The magnetization curve of the spin-(1, ½, ½, ½, ½) Heisenberg chain of corner-sharing hexagons

Each cell n ∈ ℤ has spins aₙ, bₙ, cₙ, dₙ and fₙ of lengths 1, ½, ½, ½ and ½ (ħ = 1), and

H = H₀ − h Sᶻ_total, with H₀ = Σₙ [aₙ·bₙ + aₙ·cₙ + dₙ·aₙ₊₁ + fₙ·aₙ₊₁ + 2 (bₙ·dₙ + cₙ·fₙ)].

Bound M, the ground state's Sᶻ per cell, for h ≥ 0.

Bounds on energies, M and h are rounded outwards (lower ones down, upper ones up). Widths come from the printed bounds.

Let e(h) be the ground-state energy per cell. At h = 2.4, the translates of

K = a₁·b₁ + a₁·c₁ + d₁·a₂ + f₁·a₂ + 2 b₁·d₁ + 2 c₁·f₁ − 1.2 aᶻ₁ − 1.2 aᶻ₂ − 2.4 bᶻ₁ − 2.4 cᶻ₁ − 2.4 dᶻ₁ − 2.4 fᶻ₁

add up to H. The lowest sectors of K begin at −5.250 for total Sᶻ = 0 (36 states), −5.946 for 1 (30), −6.2301 for 2 (17) and −5.477 for 3 (6). So e(2.4) ≥ −6.231.

Below, L ≤ e comes in the same way from clusters of up to nine spins, with the best added operator that cancels between translates. These are separate certificates, which are not printed, and L(2.4) = −6.011 improves on the bound from K. A matrix-product state with ⟨H₀⟩ ≤ ε and magnetization m (both rounded safely) gives e ≤ U = ε − hm, rounded up. Reversing all spins shows that M ≥ 0 for h > 0. A ground state at h is a trial state at h′, so (h′ − h)M ≤ U(h) − L(h′), and the best h′ on each side gives the last column. A cluster certificate proves M = 3 for h > 4.001.

h | ε | m | U | L | proved M
0 | −4.5434 | 0 | −4.5434 | −4.672 | within ±0.27
0.4 | −4.5034 | 0.1194 | −4.5511 | −4.687 | 0 to 0.50
0.8 | −4.3561 | 0.3663 | −4.6491 | −4.759 | 0 to 0.74
1.2 | −4.1154 | 0.6071 | −4.8439 | −4.949 | 0.21 to 0.95
1.6 | −3.7917 | 0.8384 | −5.1331 | −5.236 | 0.46 to 1.10
2 | −3.5162 | 1 | −5.5162 | −5.598 | 0.70 to 1.24
2.4 | −3.2979 | 1.092 | −5.9187 | −6.011 | 0.85 to 1.51
2.8 | −2.2244 | 1.505 | −6.4384 | −6.521 | 1.06 to 1.92
3.2 | −0.9509 | 1.9295 | −7.1253 | −7.203 | 1.51 to 2.25
3.6 | 0.3899 | 2.3229 | −7.9725 | −8.022 | 1.92 to 2.57
4 | 3.00001 | 3 | −8.99999 | −9.00001 | 2.44 to 3
4.4 | 3 | 3 | −10.2 | −10.2 | 3

The trial magnetization rises at every step of this grid until it saturates.

At h = 2, the rows 1.2 and 2.4 give (−4.949 + 5.5162)/0.8 ≤ M ≤ (−5.5162 + 6.011)/0.4. That interval depends on the cluster (a run of sites in the order a₁, b₁, c₁, d₁, f₁, a₂, …) as follows.

best of up to three clusters of each length, by the sum of both L | L(1.2) | L(2.4) | M(2) | width, as a part of saturation | time
a₁…a₂ | −5.124 | −6.231 | 0.49 to 1.79 | 43% | 0.1 s
b₁…c₂ | −5.328 | −6.132 | 0.23 to 1.54 | 44% | 0.3 s
a₁…c₂ | −4.984 | −6.03 | 0.66 to 1.29 | 21% | 1 s
first table (up to 9 spins) | −4.949 | −6.011 | 0.70 to 1.24 | 18% | 7 s

The rounded table can't prove an exactly flat plateau, but it limits how wide one can be. A state of magnetization M has ⟨H₀⟩ ≥ L + hM for every row of the first table. To be a ground state it must lie at or below every trial energy, which is possible only between the fields listed here for chosen values of M.

M | ⟨H₀⟩ ≥ | lowest h | highest h
0 | −4.672 | 0 | (−4.3561 + 4.672)/0.3663 ≤ 0.87
1 | −3.598 | (−3.598 + 4.1154)/(1 − 0.6071) ≥ 1.31 | (−2.2244 + 3.598)/(1.505 − 1) ≤ 2.72
2 | −0.803 | (−0.803 + 2.2244)/(2 − 1.505) ≥ 2.87 | (0.3899 + 0.803)/(2.3229 − 2) ≤ 3.70